The order of the low levels of Li₂⁴⁺ beside a charge −1 (isosceles triangle with apex angle 90°, R = 1.25 bohr)

Two electrons move in the continuum around fixed point charges: Li(1) and Li(2) are each a distance R from X, at an angle of 90°, where R = 1.25. In atomic units Ĥ = h₁ + h₂ + 1/r₁₂, with h = −∇²/2 − 3/r_Li(1) + 1/r_X − 3/r_Li(2). Energies omit the Coulomb energy among the centres, −2·3/1.25 + 9/1.7678 ≈ 0.291. The point group is C2v, with Li(1) at (0, 0.88, −0.13), X at (0, 0, 0.76) and Li(2) at (0, −0.88, −0.13). Levels are numbered 1¹A₁, 2¹A₁, … in each sector. How much of their order can be proved?

Bounds are rounded outwards (lower ones down, upper ones up). Gaps come from the printed numbers.

The states of h below −0.63 are counted by the eigenvalues above 1 of its Birman–Schwinger kernel. Expanding that in 1950 Sturmians, with a bound on the rest, shows that eigenvalue number 30 is at most 0.98, so there are only 29: 12×a₁ + 7×b₂ + 7×b₁ + 3×a₂. Gaussian orbitals |i⟩ approximate those, and 3×a₁ + 3×b₂ + a₂ + b₁ more allow for correlation. Bounds on their residuals prove h ≥ Σ eᵢ|i⟩⟨i| − 0.63(1 − P), where P projects on all 37. These are the main ones used below, with their radius about the centre of |charge|, their mean inverse distance from each kind of centre (which shows where they sit) and their e:

orbital | √⟨r²⟩ | ⟨1/r_Li(1)⟩ | ⟨1/r_X⟩ | e
1a₁ | 1.02 | 1.74 | 0.81 | −5.551
1b₂ | 1.07 | 1.84 | 0.78 | −5.262
2a₁ | 1.60 | 0.80 | 0.56 | −2.216
1b₁ | 1.64 | 0.70 | 0.62 | −2.168
3a₁ | 2.0 | 0.71 | 0.64 | −1.865
4a₁ | 2.0 | 0.64 | 0.70 | −1.766
2b₂ | 2.5 | 0.60 | 0.42 | −1.662

Without repulsion a configuration has its bare energy, the sum of its e. A state with an electron outside P is only known to lie above −5.551 − 0.63 = −6.181, a ceiling on every bound from these orbitals. Bazley's projection restores part of the repulsion: by Cauchy–Schwarz, 1/r₁₂ is at least the operator that is (Q r₁₂ Q)⁻¹ on a set Q of configurations and 0 elsewhere, so that replacement lowers every level. Here Q holds all 1369 products, and the true Ĥ in the same space gives upper bounds (36 s). Each gap is relative to the level's distance below the one-electron ion at −5.548.

level | leading configuration (uncertified) | its bare energy | lower | upper | gap
1¹A₁ | (1a₁)² 72% | −5.551 − 5.551 = −11.102 | −10.318 | −10.299 | 0.40%
1³B₂ | 1a₁ 1b₂ over 99% | −5.551 − 5.262 = −10.813 | −10.243 | −10.231 | 0.26%
1¹B₂ | 1a₁ 1b₂ 97% | −5.551 − 5.262 = −10.813 | −9.236 | −9.071 | 4.7%
2¹A₁ | (1b₂)² 70% | −5.262 − 5.262 = −10.524 | −9.153 | −8.994 | 4.6%
1³A₁ | 1a₁ 2a₁ 92% | −5.551 − 2.216 = −7.767 | −7.152 | −7.134 | 1.1%
1³B₁ | 1a₁ 1b₁ 96% | −5.551 − 2.168 = −7.719 | −7.130 | −7.113 | 1.1%
3¹A₁ | 1a₁ 2a₁ 82% | −5.551 − 2.216 = −7.767 | −7.091 | −7.055 | 2.4%
1¹B₁ | 1a₁ 1b₁ 93% | −5.551 − 2.168 = −7.719 | −7.086 | −7.058 | 1.9%
2³A₁ | 1a₁ 3a₁ 54% | −5.551 − 1.865 = −7.416 | −6.907 | −6.892 | 1.1%
2³B₂ | 1b₂ 2a₁ 76% | −5.262 − 2.216 = −7.478 | −6.887 | −6.871 | 1.2%
2¹B₂ | 1b₂ 2a₁ 48% | −5.262 − 2.216 = −7.478 | −6.872 | −6.856 | 1.2%
4¹A₁ | 1a₁ 4a₁ 47% | −5.551 − 1.766 = −7.317 | −6.870 | −6.847 | 1.8%
1¹A₂ | 1b₂ 1b₁ 79% | −5.262 − 2.168 = −7.430 | −6.863 | −6.845 | 1.4%
1³A₂ | 1b₂ 1b₁ 86% | −5.262 − 2.168 = −7.430 | −6.859 | −6.842 | 1.3%
3³B₂ | 1a₁ 2b₂ 64% | −5.551 − 1.662 = −7.213 | −6.791 | −6.776 | 1.2%
3¹B₂ | 1a₁ 2b₂ 32% | −5.551 − 1.662 = −7.213 | −6.773 | −6.748 | 2.1%
3³A₁ | 1a₁ 4a₁ 61% | −5.551 − 1.766 = −7.317 | −6.771 | −6.749 | 1.8%
5¹A₁ | 1a₁ 4a₁ 42% | −5.551 − 1.766 = −7.317 | −6.715 | −6.663 | 4.7%
4³B₂ | 1b₂ 4a₁ 44% | −5.262 − 1.766 = −7.028 | −6.578 | −6.557 | 2.1%

The same calculation puts every other level at −6.542 or above, so exactly 10·1 + 9·3 = 37 states lie lower, counting each level's spin and spatial degeneracy. The proved order is 1¹A₁ < 1³B₂ < {1¹B₂, 2¹A₁} < 1³A₁ < 1³B₁ < {3¹A₁, 1¹B₁} < 2³A₁ < {2³B₂, 2¹B₂, 4¹A₁, 1¹A₂, 1³A₂} < 3³B₂ < {3¹B₂, 3³A₁} < 5¹A₁ < 4³B₂, with chains of overlapping enclosures in braces. Within braces, 2³B₂ lies below 4¹A₁, 1¹A₂ and 1³A₂. Repulsion puts 3³B₂ below 3³A₁, although 1a₁ 2b₂ starts 0.104 above 1a₁ 4a₁.

Separate Temple–Lehmann bounds with correlated Gaussians narrow 1¹A₁ to [−10.3010169, −10.3009911], 1³B₂ to [−10.2323158, −10.2322957], 1¹B₂ to [−9.0853257, −9.0853027] and 2¹A₁ to [−9.007639, −9.007549]. That sharpens the order to 1¹A₁ < 1³B₂ < 1¹B₂ < 2¹A₁ < 1³A₁ < 1³B₁ < {3¹A₁, 1¹B₁} < 2³A₁ < {2³B₂, 2¹B₂, 4¹A₁, 1¹A₂, 1³A₂} < 3³B₂ < {3¹B₂, 3³A₁} < 5¹A₁ < 4³B₂. Within braces, 2³B₂ lies below 4¹A₁, 1¹A₂ and 1³A₂.

Where one configuration makes up at least half of both a triplet and a singlet of the same symmetry, the best of these enclosures test Hund's rule. The means are those of the pure configuration in each spin:

configuration | levels | ⟨r₁₂⟩ | ⟨1/r₁₂⟩ | singlet − triplet | lower level
1a₁ 1b₂ | 1³B₂, 1¹B₂ | 1.85, 0.729 | 0.579, 1.88 | [1.1469700, 1.1470131] | triplet
1a₁ 2a₁ | 1³A₁, 3¹A₁ | 1.74, 1.65 | 0.678, 0.819 | [0.043, 0.097] | triplet
1a₁ 1b₁ | 1³B₁, 1¹B₁ | 1.83, 1.72 | 0.645, 0.741 | [0.027, 0.072] | triplet
1b₂ 1b₁ | 1³A₂, 1¹A₂ | 1.81, 1.79 | 0.652, 0.708 | [−0.021, 0.014] | undecided